A characteristic polynomial for Rydberg atoms with blockade on an octahedron

The bonds ⟨ij⟩ are 1–2, 1–3, 1–4, 1–5, 2–3, 2–4, 2–6, 3–5, 3–6, 4–5, 4–6, 5–6. Each atom is 0 or 1 (excited, at energy δ), and bonded atoms are never both excited. Each allowed flip has amplitude −g. Enclose the lowest eigenvalue E₀ for
  (a) g = 1; δ = 4
  (b) g = 2; δ = −3
  (c) g = 1; δ = −4
  (d) g = 3; δ = 1

Bounds are rounded outwards (lower ones down, upper ones up). Percentages come from the rounded numbers as printed.

(a) No off-diagonal element is positive, so by Perron–Frobenius some ground state is nonnegative and has every symmetry. Up to the site permutations (1 2 3 6 5 4), (1 6) and (1 2 6 5), the amplitudes (with their weights) are ψ₁ on 000000 (1), ψ₂ on 100000 (6), ψ₃ on 100001 (3). The weight w counts the configurations that share an amplitude. H is symmetric for the squared norm Σ wψ², and ⟨H⟩ = Σ wψ(Hψ)/Σ wψ². On the amplitudes, H acts as
  (Hψ)₁ = −6ψ₂
  (Hψ)₂ = −ψ₁ + 4ψ₂ − ψ₃
  (Hψ)₃ = −2ψ₂ + 8ψ₃
The sums of the principal minors, size by size, are 4 + 8 = 12; −6 + 30 = 24; −48. So q(x) = det(x − H) = x³ − 12x² + 24x + 48.

Expand about a whole number just below the spectrum: q(−2 + u) = u³ − 18u² + 84u − 56. The roots u are real because H is Hermitian, and positive because the signs alternate. With cₖ the coefficient of uᵏ, Σ 1/u = −c₁/c₀ and Σ 1/u² = (c₁² − 2c₀c₂)/c₀², and each sum exceeds the term of the lowest root. Σ 1/u = 3/2 gives E₀ ≥ −1.3334 (Newton's step), and Σ 1/u² = (84² − 2·56·18)/56² gives E₀ ≥ −2 + 56/√5040 ≥ −1.2112. The quotient of the sums is a weighted mean of the roots, so E₀ ≤ −2 + 84·56/5040 ≤ −1.0666. The trial state ψ = (5, 1, 0) has Hψ = (−6, −1, −2) and ⟨H⟩ = (−30 − 6)/(25 + 6) = −36/31 ≤ −1.1612.

Hence −1.2112 ≤ E₀ ≤ −1.1612, a gap of 4.3% of the trial energy's depth below the best unsymmetrized configuration (at 0). Numerically (uncertified) E₀ ≈ −1.2034, so the upper bound has 84% of the slack.

(b) Now
  (Hψ)₁ = −12ψ₂
  (Hψ)₂ = −2ψ₁ − 3ψ₂ − 2ψ₃
  (Hψ)₃ = −4ψ₂ − 6ψ₃
The minors add to −3 − 6 = −9; −24 + 10 = −14; 144. So q(x) = x³ + 9x² − 14x − 144.

Now q(−9 + u) = u³ − 18u² + 67u − 18. Σ 1/u = 67/18 gives E₀ ≥ −8.7314, and Σ 1/u² = (67² − 2·18·18)/18² gives E₀ ≥ −9 + 18/√3841 ≥ −8.7096. Their quotient gives E₀ ≤ −9 + 67·18/3841 ≤ −8.6860. The trial state ψ = (8, 6, 9) has Hψ = (−72, −52, −78) and ⟨H⟩ = (−576 − 1872 − 2106)/(64 + 216 + 243) = −4554/523 ≤ −8.7074.

Hence −8.7096 ≤ E₀ ≤ −8.7074, a gap of 0.081% of the trial energy's depth below the best unsymmetrized configuration (at −6). Numerically E₀ ≈ −8.70895, so the upper bound has 70% of the slack.

(c) Now
  (Hψ)₁ = −6ψ₂
  (Hψ)₂ = −ψ₁ − 4ψ₂ − ψ₃
  (Hψ)₃ = −2ψ₂ − 8ψ₃
The minors add to −4 − 8 = −12; −6 + 30 = 24; 48. So q(x) = x³ + 12x² + 24x − 48.

Now q(−9 + u) = u³ − 15u² + 51u − 21. Σ 1/u = 17/7 gives E₀ ≥ −8.5883, and Σ 1/u² = (51² − 2·21·15)/21² gives E₀ ≥ −9 + 21/√1971 ≥ −8.5270. Their quotient gives E₀ ≤ −9 + 51·21/1971 ≤ −8.4566. The trial state ψ = (2, 3, 11) has Hψ = (−18, −25, −94) and ⟨H⟩ = (−36 − 450 − 3102)/(4 + 54 + 363) = −3588/421 ≤ −8.5225.

Hence −8.5270 ≤ E₀ ≤ −8.5225, a gap of 0.86% of the trial energy's depth below the best unsymmetrized configuration (at −8). Numerically E₀ ≈ −8.52360, so the lower bound has 76% of the slack.

(d) Now
  (Hψ)₁ = −18ψ₂
  (Hψ)₂ = −3ψ₁ + ψ₂ − 3ψ₃
  (Hψ)₃ = −6ψ₂ + 2ψ₃
The minors add to 1 + 2 = 3; −54 − 16 = −70; −108. So q(x) = x³ − 3x² − 70x + 108.

Now q(−8 + u) = u³ − 27u² + 170u − 36. Σ 1/u = 85/18 gives E₀ ≥ −7.7883, and Σ 1/u² = (170² − 2·36·27)/36² gives E₀ ≥ −8 + 36/√26956 ≥ −7.7808. Their quotient gives E₀ ≤ −8 + 170·36/26956 ≤ −7.7729. The trial state ψ = (7, 3, 2) has Hψ = (−54, −24, −14) and ⟨H⟩ = (−378 − 432 − 84)/(49 + 54 + 12) = −894/115 ≤ −7.7739.

Hence −7.7808 ≤ E₀ ≤ −7.7739, a gap of 0.089% of the trial energy's depth below the best unsymmetrized configuration (at 0). Numerically E₀ ≈ −7.78066, so the upper bound has 98% of the slack.